Frustrating spins 1/2 on a triakis tetrahedron

All 8 sites have spin s = 1/2. H = Σ J Sᵢ·Sⱼ over 18 bonds:
J = 1 on 1–2, 1–4, 2–3, 2–6, 2–7, 2–8, 3–4, 4–5, 4–6, 4–7
J = x on 1–7, 2–4, 3–6, 5–6, 5–7, 6–7, 6–8, 7–8
As x rises from 0, bound the first point x* at which the ground state's total spin changes.

Bounds are rounded outwards (lower ones down, upper ones up), and the intercepts and slopes of the states' lines are rounded up. Percentages come from the printed bounds.

Write H = A + xB. For x ≤ 0, Lieb–Mattis applies to the sublattices {1,3,5,6,7,8} and {2,4}, of spins 6×1/2 = 3 and 2×1/2 = 1, so S = 2. Let E be the lowest energy with S = 2, and F that of the other 4 sectors. Certified diagonalization (<0.1 s) gives, at x = 0:
S | multiplets | energy ≥ | slope ⟨B⟩ ≤
0 | 14 | −2.501 | −0.499
1 | 28 | −3.082 | 0.936
2 | 20 | −3.477 | 1.928
3 | 7 | −0.915 | 1.958
4 | 1 | 2.499 | 2.001

Split B into solvable pieces, with S(…) summing spins:
  0.5 S₆·S(3,5,7,8) ≥ −0.5×(1/2)×(2 + 1) = −0.75; likewise S₇·S(1,5,6,8)
  0.5 S₆·S(3,5,8) ≥ −0.5×(1/2)×(3/2 + 1) = −0.625; likewise S₇·S(1,5,8)
  S₂·S₄ ≥ −(1/2)×(1/2 + 1) = −0.75
Pairs in several pieces get their full J: 2×0.5 = 1 on 1–7, 5–6, 6–7 (and pairs equivalent by symmetry). So B ≥ −2×0.75 − 2×0.625 − 0.75 = −3.5. By Weyl, F ≥ −3.082 − 3.5x while E's state at x = 0 gives E ≤ −3.476 + 1.928x, so x* ≥ 0.394/5.428 ≥ 0.0725.

E and F are concave, so they lie above their chords and below their states' lines ⟨A⟩ + x⟨B⟩. The spin holds while one of E's lines is under F's chords, and has changed once one of F's lines is under E's chords. A coarse scan first finds the spin changed at x = 0.5, so start there.
x = 0.5: E ≥ −2.528 with line −3.453 + 1.853x, and F ≥ −2.919 (S = 1) with line −2.736 − 0.363x.
  −3.476 + 1.928x minus F's chord is −0.394 at 0 and 0.407 at 0.5, so x* ≥ 0.5×0.394/0.801 ≥ 0.245.
  −2.736 − 0.363x minus E's chord is 0.741 at 0 and −0.3895 at 0.5, so x* ≤ 0.5×0.741/1.1305 ≤ 0.328.
x = 0.3: E ≥ −2.903 with line −3.47 + 1.894x, and F ≥ −2.857 (S = 1) with line −2.786 − 0.233x.
  [0, 0.3] is safe: at worst, at 0.3, −2.901 < −2.857.
  −3.47 + 1.894x minus F's chord is −0.0448 at 0.3 and 0.396 at 0.5, so x* ≥ 0.3 + 0.2×0.0448/0.4408 ≥ 0.3203.
  −2.786 − 0.233x minus E's chord is 0.0471 at 0.3 and −0.3745 at 0.5, so x* ≤ 0.3 + 0.2×0.0471/0.4216 ≤ 0.3224.
x = 0.323: E ≥ −2.859 with line −3.4694 + 1.8901x, and F ≥ −2.8626 (S = 1) with line −2.7803 − 0.2543x.
  −3.4694 + 1.8901x minus F's chord is −0.04537 at 0.3 and 0.0037023 at 0.323, so x* ≥ 0.3 + 0.023×0.04537/0.0490723 ≥ 0.3212.
  −2.7803 − 0.2543x minus E's chord is 0.04641 at 0.3 and −0.0034389 at 0.323, so x* ≤ 0.3 + 0.023×0.04641/0.0498489 ≤ 0.3215.

So 0.3212 ≤ x* ≤ 0.3215. The width is 0.093% of the lower end, and Weyl's bound reached 23% of that end. To first order in x, S = 1 would cross at (−3.082 + 3.477)/(1.928 − 0.936) ≈ 0.398. Classical spins start to cant near 0.310. Further diagonalization finds a ground state with S = 1 at x = 0.323 and 0.5; S = 0 at x = 1 and 1.5; S = 1 at x = 2, 3, 5 and 10.